Six protons and six neutrons in the 0f7/2 shell with a Gaussian force: bounds on the lowest I = 8, T = 0 level

Six protons and six neutrons occupy one j = 7/2 orbit, a finite basis of 16 states, as in the simplest model of ⁵²Fe on a ⁴⁰Ca core. In MeV,
H = −2 n₀ − 1.46 n₁ − 1.5 n₂ − 1.59 n₃ − 0.9 n₄ − 1.82 n₅ − 0.44 n₆ − 3.05 n₇,
where n_J counts the pairs of angular momentum J = 0, …, 7 (isospin 1 for even J, 0 for odd). The pair energies come, scaled and rounded, from an attraction ∝ exp(−r²/μ²) that acts only in even partial waves, with μ = 2 in units of the oscillator length. Bound E, the lowest of the three levels with total spin I = 8 and isospin T = 0.

Bounds are rounded outwards (lower ones down, upper ones up). Gaps and percentages come from the printed numbers.

⟨H⟩ depends only on the mean n_J ≥ 0, so minimizing it under any conditions that every state obeys bounds E from below. There are 12·11/2 = 66 pairs, so E ≥ 66·(−3.05) = −201.3. Written as a sum over pairs, T² fixes Y = n₀ + n₂ + n₄ + n₆ at T(T + 1)/2 + 3·12·10/8 = 45. Likewise I² fixes X = 2 n₁ + 6 n₂ + 12 n₃ + 20 n₄ + 30 n₅ + 42 n₆ + 56 n₇ at I(I + 1) + 12·10·j(j + 1) = 72 + 1890 = 1962. These sum rules give −124.86, at n₀ = 184/7, n₆ = 131/7 and n₇ = 21.

The square of the rank-k multipole operator (k = 2, …, 7) can't be negative. Recoupled into pairs, it is G_k = 12 + 2 Σ R_k(J) n_J ≥ 0, with R_k(J) = −8(−1)^J{7/2 7/2 J; 7/2 7/2 k} (a 6j symbol). The isovector one (k ≥ 1) is G′_k = 36 + 2 (Σ_(J even) − 3 Σ_(J odd)) R_k(J) n_J ≥ 0. The four holes form pairs too. In a channel of w = 2J + 1 (singlet) or 3(2J + 1) (triplet) states, reordering the operators counts h_J = n_J + w(1 − 2·12/16) ≥ 0 of them, so n₀ ≥ 3/2, n₁ ≥ 3/2, n₂ ≥ 15/2, n₃ ≥ 7/2, n₄ ≥ 27/2, n₅ ≥ 11/2, n₆ ≥ 39/2 and n₇ ≥ 15/2. The SO(5) quasi-spin Casimir gives n₀ = [(12 − v)(10 − v)/4 + t(t + 1)]/8 at seniority v and reduced isospin t. State counting allows (v, t) = (4, 0), so n₀ = 3/2.

Of these 22 inequalities the minimum violates 14. Each step imposes the violated one that raises the bound most. Only the closest runners-up are named, and bounds come from the unrounded minima.
1. G′₁ = 36 − (126 n₀ − 354 n₁ + 102 n₂ − 234 n₃ + 46 n₄ − 18 n₅ − 42 n₆ + 294 n₇)/63 is −102 there. Imposing G′₁ ≥ 0 gives E ≥ −98.09, at n₀ = 117/7, n₁ = 67/9, n₆ = 198/7 and n₇ = 122/9. In its place, G₇ (which was −41) would give −108.76, n₅ ≥ 11/2 would give −112.78 and n₃ ≥ 7/2 would give −114.03.
2. G₃ = 12 − (462 n₀ + 286 n₁ + 22 n₂ − 186 n₃ − 202 n₄ + 6 n₅ + 238 n₆ − 98 n₇)/231 is −54.0 there. Imposing G₃ ≥ 0 gives E ≥ −90.94, at n₀ ≈ 8.42, n₃ = 201/22, n₄ ≈ 15.83, n₆ ≈ 20.75 and n₇ = 261/22. In its place, n₀ ≤ 3/2 would give −93.17, n₄ ≥ 27/2 would give −93.27 and G′₇ (which was −32) would give −93.33.
3. Imposing n₅ ≥ 11/2 gives E ≥ −88.37, at n₀ = 579/76, n₃ = 259/44, n₄ ≈ 17.36, n₅ = 11/2, n₆ ≈ 20.02 and n₇ = 423/44. In its place, G′₂ (which was −7.4) would give −90.50.
4. Imposing n₀ ≤ 3/2 gives E ≥ −88.17, at n₀ = 3/2, n₂ = 155/12, n₃ = 259/44, n₄ = 87/11, n₅ = 11/2, n₆ ≈ 22.674 and n₇ = 423/44. In its place, G₇ (which was −3.1) would give −88.18.
5. Imposing n₄ ≥ 27/2 gives E ≥ −87.82, at n₀ = 3/2, n₁ = 7/2, n₂ = 19/2, n₃ = 35/22, n₄ = 27/2, n₅ = 11/2, n₆ = 41/2 and n₇ = 229/22. In its place, G₄ (which was −5.9) would give −87.99.
6. Imposing n₃ ≥ 7/2 gives E ≥ −87.51, at n₀ = 3/2, n₁ = 35/18, n₂ = 19/2, n₃ = 7/2, n₄ = 27/2, n₅ = 11/2, n₆ = 41/2 and n₇ = 181/18. In its place, G′₂ (which was −4.1) would give −87.66.
Now all 22 hold, and G₃ is no longer tight. The linear program's multipliers give a certificate, in which no term after the first is negative in this sector. Using Σ n_J = 66,
H = −26251/300 + (371/1600) G′₁ + (209/450) h₅ + (97/300) (3/2 − n₀) + (169/900) h₄ + (37/225) h₃ + (2843/1800) (Y − 45) + (53/3600) (X − 1962) ≥ −26251/300.
Leaving out one group at a time, the linear program falls to −88.92 without the G′_k, to −88.38 without the hole pairs and to −88.04 without seniority, and can spare the even-rank G_k or the odd-rank G_k.

Trial states in this sector bound E from above. One of greatest G₂, with n_J ≈ 1.50, 1.90, 8.34, 3.70, 14.43, 6.07, 20.73, 9.33, gives E ≤ −85.77. The best I = 8, T = 0 vector in 14 determinants (20 ms), with n_J ≈ 1.50, 1.56, 8.08, 3.94, 15.33, 5.97, 20.09, 9.53, gives E ≤ −86.23. The best vector's excess of 1.28 MeV over −87.51 comes from the certificate's terms (multiplier times value in the unrounded state), led by (371/1600)·2.76 for G′₁ (50%), (169/900)·1.83 for h₄ (27%), (209/450)·0.471 for h₅ (17%) and (37/225)·0.436 for h₃ (6%).

For O of the form a†a†a† (T1) or a†a†a (T2), the three-body terms of O†O + OO† ≥ 0 cancel, which leaves 37 matrix conditions on the n_J, of size ≤ 8. Step 6 violates five, above all T2 at rank 5/2 and isospin 3/2. That one implies −4 n₀ + 62 n₁ − 7 n₂ + 73 n₃ − 2 n₄ + 37 n₅ + 30 n₆ − 112 n₇ ≥ 0, where step 6 has −31, and this cut alone gives −87.35. With all 37, a minimum (uncertified) has n_J ≈ 1.50, 1.69, 9.26, 3.89, 13.50, 5.71, 20.74, 9.71.
conditions | E ≥ | gap | time
sum rules | −124.86 | 2883% | <1 ms
linear program | −87.51 | 96% | 3 ms
+ T1 | −87.51 | 96% | 30 ms
+ T2 | −86.83 | 45% | 70 ms
Gaps to the upper bound are shares of the 1.34 MeV of binding below −84.89, the mean energy of all T = 0 states. So −86.83 ≤ E ≤ −86.23 MeV, with the lower bound from the T2 row, whose own certificate isn't printed.

Adding ⟨H⟩ ≤ −86.23 and extremizing each n_J encloses its mean in the true lowest state.
J | linear program | + T1, T2
0 | 1.50 to 1.50 | 1.50 to 1.50
1 | 1.50 to 2.35 | 1.50 to 2.27
2 | 7.50 to 9.50 | 7.79 to 9.29
3 | 3.50 to 4.48 | 3.50 to 4.47
4 | 13.50 to 16.50 | 13.50 to 15.89
5 | 5.50 to 6.85 | 5.50 to 6.69
6 | 19.50 to 21.11 | 19.81 to 21.09
7 | 9.15 to 10.06 | 9.20 to 9.76